Rydberg blockade on a line of 30, at detuning Δ = 6

30 atoms are numbered along a line, and atoms up to three places apart are blockaded. No such pair may be doubly excited. In units of half the Rabi frequency, H = −Σ σˣᵢ − Δk on the allowed configurations, where k counts excited atoms and Δ = 6. Bound the lowest energy E₀.

Bounds, including those on Hψ/ψ, ⟨k⟩ and the cliques' levels, are rounded outwards (lower ones down, upper ones up). Widths come from the printed bounds.

Keeping the blockade only inside the cliques {1,2,3,4}, {5,6,7,8}, {9,10,11,12}, {13,14}, {15,16,17,18}, {19,20,21,22}, {23,24,25,26}, {27,28,29,30} enlarges the space, which can only lower the energy. Each clique is then a superatom whose drive grows as √size, with lowest level −(6 + √(36 + 4×4))/2 > −6.606 and −(6 + √(36 + 4×2))/2 > −6.317, so E₀ ≥ −7×6.606 − 6.317 = −52.559.

Off-diagonal elements are ≤ 0, so E₀ ≥ min Hψ/ψ for any ψ > 0 (Barta). The N(k) configurations with k excitations leave at most F(k) atoms free to be excited. Take ψ = 1.75ᵏ. Then Hψ/ψ (last column) is lowest for an excited set that leaves the most free:
k | N | such a set | its free atoms | F | −k/1.75 − 6k − 1.75F ≥
0 | 1 | {} | {1…30} | 30 | −52.5
1 | 30 | {1} | {5…30} | 26 | −52.08
2 | 351 | {1,5} | {9…30} | 22 | −51.65
3 | 2024 | {1,5,9} | {13…30} | 18 | −51.22
4 | 5985 | {1,5,9,13} | {17…30} | 14 | −50.79
5 | 8568 | {1,5,9,13,17} | {21…30} | 10 | −50.36
6 | 5005 | {1,5,9,13,17,21} | {25…30} | 6 | −49.93
7 | 792 | {1,5,9,13,17,21,25} | {29,30} | 2 | −49.5
8 | 9 | {1,5,9,13,17,21,25,29} | {} | 0 | −52.58
So this ψ gives E₀ ≥ −52.58. From above, ψ = 60ᵏ weights the rows by N×3600ᵏ, mostly k = 7 (2.386%) and k = 8 (97.610%). The unrounded weights give ⟨k⟩ ≥ 7.976, so E₀ ≤ −(6 + 2/60)⟨k⟩ ≤ −48.12.

Now let ψ be any function of k. Barta gives E₀ ≥ −50.98 if every ratio r(k) = ψ(k+1)/ψ(k) has F(k)r(k) ≤ 50.98 − 6k − k/r(k−1). Rounding each down:
  r(0) = 50.98/30 → 1.699
  r(1) = (50.98 − 6 − 1/1.699)/26 → 1.707
  r(2) = (50.98 − 12 − 2/1.707)/22 → 1.718
  r(3) = (50.98 − 18 − 3/1.718)/18 → 1.735
  r(4) = (50.98 − 24 − 4/1.735)/14 → 1.762
  r(5) = (50.98 − 30 − 5/1.762)/10 → 1.814
  r(6) = (50.98 − 36 − 6/1.814)/6 → 1.945
  r(7) = (50.98 − 42 − 7/1.945)/2 → 2.69
and finally 50.98 − 48 − 8/2.69 ≈ 0.0060 ≥ 0. This is a tridiagonal eigenproblem with squared off-diagonals (k+1)F(k) = 30, 52, 66, 72, 70, 60, 42, 16. Rayleigh's upper bound replaces F(k) by its mean (k+1)N(k+1)/N(k), giving 30, 2²×351/30 ≈ 46.8, 3²×2024/351 ≈ 51.9, 4²×5985/2024 ≈ 47.3, 5²×8568/5985 ≈ 35.8, 6²×5005/8568 ≈ 21.0, 7²×792/5005 ≈ 7.75, 8²×9/792 ≈ 0.727.

Or each excited atom brings its own factor:
atoms | neighbours | factor | true occupation ≈
1, 30 | 1: {2,3,4} | 2.53 | 0.95
2, 29 | 2: {1,3,4,5} | 2.53 | 0.02
3, 28 | 3: {1,2,4,5,6} | 0.76 | <0.0001
4, 27 | 4: {1,2,3,5,6,7} | 0.76 | <0.0001
5, 26 | 5: {2,3,4,6,7,8} | 2.53 | 0.88
6, 25 | 6: {3,4,5,7,8,9} | 2.53 | 0.09
7, 24 | 7: {4,5,6,8,9,10} | 0.76 | <0.0001
8, 23 | 8: {5,6,7,9,10,11} | 0.76 | <0.0001
9, 22 | 9: {6,7,8,10,11,12} | 2.53 | 0.75
10, 21 | 10: {7,8,9,11,12,13} | 2.53 | 0.21
11, 20 | 11: {8,9,10,12,13,14} | 0.76 | <0.0001
12, 19 | 12: {9,10,11,13,14,15} | 0.76 | <0.0001
13, 18 | 13: {10,11,12,14,15,16} | 2.53 | 0.58
14, 17 | 14: {11,12,13,15,16,17} | 2.53 | 0.39
15, 16 | 15: {12,13,14,16,17,18} | 0.76 | <0.0001
Of the 22,765 configurations, none is worse than the first of these three:
  {3,7,11,15,19,23,27} excited, none free: −42 − 7/0.76 ≥ −51.211
  {3,7,11,15,19,23,28} excited, none free: −42 − 7/0.76 ≥ −51.211
  {3,7,11,15,19,24,28} excited, none free: −42 − 7/0.76 ≥ −51.211
So E₀ ≥ −51.211, against −52.58 with one factor.

Barta's and Rayleigh's bounds, each optimized separately, with parameters counted after symmetry and widths relative to the 1.6015 that driving provably gains below −48:
  ψ(k), from the two tridiagonal eigenvalues (8 parameters): [−50.9760, −48.1341], 177%
  a factor per excited atom (15 parameters, 0.4 s): [−51.1631, −49.5187], 103%
  × a function of k (22 parameters, 0.2 s): [−50.6167, −49.5189], 69%
  × a factor per free atom (36 parameters, 2 s): [−49.6687, −49.5809], 5.5%
  × pair factors at distance 2 in the blockade graph (60 parameters, 22 s): [−49.6199, −49.5813], 2.4%
  eigenvector (all 22,765 configurations): [−49.6016, −49.6015]

Eigenvectors also give E₀ ≥ −47.6673 at Δ = 5.75 and −51.5408 at 6.25. By concavity in Δ, the ground state's ⟨k⟩ lies between 4(49.6015 − 47.6673) = 7.7368 and 4(51.5408 − 49.6015) = 7.7572. So a measurement finds one of the 9 maximum independent sets with probability ≥ ⟨k⟩ − 7 ≥ 0.7368 (numerically 0.77).